Squares of differential operators for a quartic dispersion

(a) On the line, with p = −i d/dx, let H = p⁴ + 3p² + x². Enclose E₀, the infimum of ⟨H⟩.
(b) As in (a), with H = p⁴ + 4p² + x².

Bounds are rounded outwards (lower ones down, upper ones up). Gaps and percentages come from the rounded numbers as printed.

(a) H is real, so take ψ real. Products are reduced by parts: ∫fψψ′ = −½∫f′ψ², ∫fψ′ψ″ = −½∫f′ψ′² and ∫fψψ″ = ∫(½f″ψ² − fψ′²).

The squares
  ‖ψ″ + (1/5)ψ‖² = ⟨p⁴ − (2/5)p² + 1/25⟩
  (17/5)‖ψ′ + (9/17)xψ‖² = ⟨(17/5)p² + (81/85)x² − 9/5⟩
  (4/85)‖xψ‖² = ⟨(4/85)x²⟩
add up to ⟨H − 44/25⟩, so E₀ ≥ 44/25 = 1.76.

The state e^(−x²/4) has ⟨p⁴⟩ = 3/16, ⟨p²⟩ = 1/4 and ⟨x²⟩ = 1, so E₀ ≤ 3/16 + 3/4 + 1 = 31/16 < 1.938.

So 1.760 ≤ E₀ ≤ 1.938, a gap of 9.2% of the height above the least value of H's Weyl symbol (1.93). Numerically (uncertified) E₀ ≈ 1.9305. On the same scale the lower bound misses it by 8.8%, and the upper by 0.39%.

(b) The squares
  ‖ψ″‖² = ⟨p⁴⟩
  4‖ψ′ + (1/2)xψ‖² = ⟨4p² + x² − 2⟩
add up to ⟨H − 2⟩, so E₀ ≥ 2.

The state e^(−x²/5) has ⟨p⁴⟩ = 3/25, ⟨p²⟩ = 1/5 and ⟨x²⟩ = 5/4, so E₀ ≤ 3/25 + 4/5 + 5/4 = 217/100 = 2.17.

So 2.000 ≤ E₀ ≤ 2.170, a gap of 7.9% of the height above the least value of H's Weyl symbol (2.16). Numerically (uncertified) E₀ ≈ 2.1588. On the same scale the lower bound misses it by 7.4%, and the upper by 0.52%.